Eleven spin-½ electrons on Haldane's sphere at 2l = 11 with softened Coulomb repulsion, total spin 9/2

N = 11 spin-½ electrons share the 12 orbitals of one Landau level on a sphere, a finite shell with l = 11/2. That is one flux quantum above the value 2l = N − 1 of the ferromagnetic ν = 1 state. With n_m the number of pairs of angular momentum 2l − m (spin triplets for odd m, singlets otherwise), and Haldane's pseudopotentials V_m as coefficients,
H = 0.576 n₀ + 0.4214 n₁ + 0.3469 n₂ + 0.3039 n₃ + 0.2762 n₄ + 0.2571 n₅ + 0.2436 n₆ + 0.2337 n₇ + 0.2267 n₈ + 0.2217 n₉ + 0.2186 n₁₀ + 0.2171 n₁₁.
These are the rounded values for 1/√(r² + 1) (in units of e²/εℓ) in the n = 0 Landau level, with r the chord in magnetic lengths ℓ and radius √(11/2). There is no neutralizing background. Bound the lowest energy E with total spin S = 9/2.

Bounds are rounded outwards (lower ones down, upper ones up), and the certificate's constant down. Gaps come from the printed numbers.

The 12 numbers n_m ≥ 0 sum to 55, of which S(S + 1)/2 + 3N(N − 2)/8 = 99/2 are triplets. Spread evenly over the pair states they give 17.628, the mean energy of all 780 states with S = S_z = 9/2. The best S = 9/2 vector in 51 occupation states (20 ms) gives E ≤ 17.277. Gaps to the upper bound are given as shares of the 0.351 gained below that mean.

Minimizing ⟨H⟩ over mean n_m, under conditions that every state obeys, bounds E from below. The rank-k density multipole has the square G_k = 11 + 2 Σ R_k(m) n_m ≥ 0, where the 6j symbol in R_k(m) = 12(−1)^m{11/2 11/2 11−m; 11/2 11/2 k} makes it a polynomial in x = (11 − m)(12 − m)/71.5 − 1: R₁ = x, R₂ = (429 x² + 6 x − 143)/280. The spin density gives G′_k = 33 + 2 (Σ_triplet − 3 Σ_singlet) R_k n_m ≥ 0.
With G₁ alone, the minimum 16.043 has n₃ ≈ 38.41, n₄ = 5.5 and n₅ ≈ 11.09, where R₁ ≈ 0.007, −0.217, −0.413 and G₁ = 0.
With G₁ and G₂ alone, the minimum 16.958 has n₁ ≈ 8.84, n₂ = 5.5, n₃ ≈ 28.77 and n₁₁ ≈ 11.89, where R₂ ≈ −0.055, −0.403, −0.510, 1.000 and G₁ = G₂ = 0.
With G₁, …, G₃ alone, the minimum 17.163 has n₁ ≈ 13.78, n₂ = 5.5, n₃ ≈ 15.73, n₇ ≈ 19.73 and n₉ ≈ 0.265, where R₃ ≈ −0.429, −0.393, −0.049, 0.176, −0.532 and G₁ = G₂ = G₃ = 0.
With G₁, …, G₄ alone, the minimum 17.175 has n₁ ≈ 14.36, n₂ = 5.5, n₃ ≈ 12.26, n₅ ≈ 7.82, n₇ ≈ 12.69 and n₁₁ = 2.375, where R₄ ≈ −0.478, 0.055, 0.395, −0.087, −0.432, 1.000 and G₁ = G₂ = G₃ = G₄ = 0.
Each row gives the bound, and the multipole that its minimum violates most (relative to its constant term), both from unrounded n_m.
conditions | E ≥ | gap | worst multipole | time
G_k, k ≤ 1 | 16.043 | 352% | G₂ = −39 | <1 ms
G_k, k ≤ 2 | 16.958 | 91% | G₇ = −34 | <1 ms
G_k, k ≤ 3 | 17.163 | 32% | G₇ = −11 | 1 ms
G_k, k ≤ 4 | 17.175 | 29% | G₇ = −5.8 | 1 ms
G_k, k ≤ 5 | 17.175 | 29% | G₇ = −5.8 | 1 ms
G_k, k ≤ 6 | 17.175 | 29% | G₇ = −5.8 | 2 ms
G_k, k ≤ 8 | 17.175 | 29% | G₁₀ = −0.62 | 2 ms
G_k, k ≤ 10 | 17.176 | 29% | all ≥ 0 | 4 ms
all G_k, G′_k | 17.176 | 29% | all ≥ 0 | 6 ms
Onsager's choice, subtracting the potential's own multipole expansion, gives 17.154 (gap 35%).

A rounded certificate for the full linear program subtracts
0.08734 G₁ + 0.03461 G₂ + 0.00934 G₃ + 0.00019 G₇ + 0.00024 G₉ + 0.00147 G₁₀ + 0.00237 (triplets − 99/2)
from H, leaving the constant −1.34778 and pair energies ≥ 0.33679. So E ≥ 55·0.33679 − 1.34778 ≥ 17.175. The best trial state's excess of 0.102 over that sits, by unrounded values, in G₁ (60%), G₂ (19%), G₃ (8%), G₁₀ (5%) and n₄ (3%), with the other 5% in smaller terms. The unrounded certificate, which isn't printed, proves the stronger 17.176.

For cubic O, O†O + OO† has no three-body part, so it constrains the n_m too. Its positivity for O = a†a†a† (T1: 28 blocks up to 4×4, 40 ms) gives 17.189 (gap 25%). Adding O = a†a†a (T2: 33 blocks up to 12×12, 0.1 s) gives 17.198 (gap 23%). In all, 17.198 ≤ E ≤ 17.277, with the lower bound from the run with T2, whose own certificate isn't printed.

The mean n_m for m ≤ 9 at each optimum, and the structure factor from all the unrounded n_m (uncertified):
m | x | spread evenly | linear program | + T1, T2 | best trial
0 | 0.85 | 1.62 | 0 | 0.00 | 0.03
1 | 0.54 | 15.75 | 14.41 | 15.77 | 16.49
2 | 0.26 | 1.34 | 5.50 | 2.13 | 1.85
3 | 0.01 | 12.75 | 11.90 | 13.14 | 12.47
4 | −0.22 | 1.06 | 0 | 1.43 | 1.53
5 | −0.41 | 9.75 | 8.94 | 9.39 | 9.52
6 | −0.58 | 0.78 | 0.004 | 0.96 | 1.11
7 | −0.72 | 6.75 | 10.71 | 6.58 | 6.60
8 | −0.83 | 0.49 | 0 | 0.67 | 0.69
9 | −0.92 | 3.75 | 2.15 | 3.82 | 3.68
G_k/11 for k = 1, …, 11, linear program: 0, 0, 0, 0.03, 0.83, 0.74, 0, 0.89, 0, 0, 0.11.
+ T1, T2: 0.00, 0.01, 0.05, 0.28, 0.29, 0.26, 0.26, 0.28, 0.30, 0.31, 0.28.
Best trial: 0.06, 0.05, 0.08, 0.14, 0.21, 0.26, 0.29, 0.31, 0.31, 0.31, 0.31.

The same conditions, spin by spin:
S | E ≥ | E ≤
1/2 | 17.208 | 17.216
3/2 | 17.206 | 17.222
5/2 | 17.203 | 17.233
7/2 | 17.200 | 17.250
9/2 | 17.198 | 17.277
11/2 | 17.209 | 17.323
No spin is excluded for the ground state. A Zeeman term −B S_z forces S = 11/2 when B > 0.125.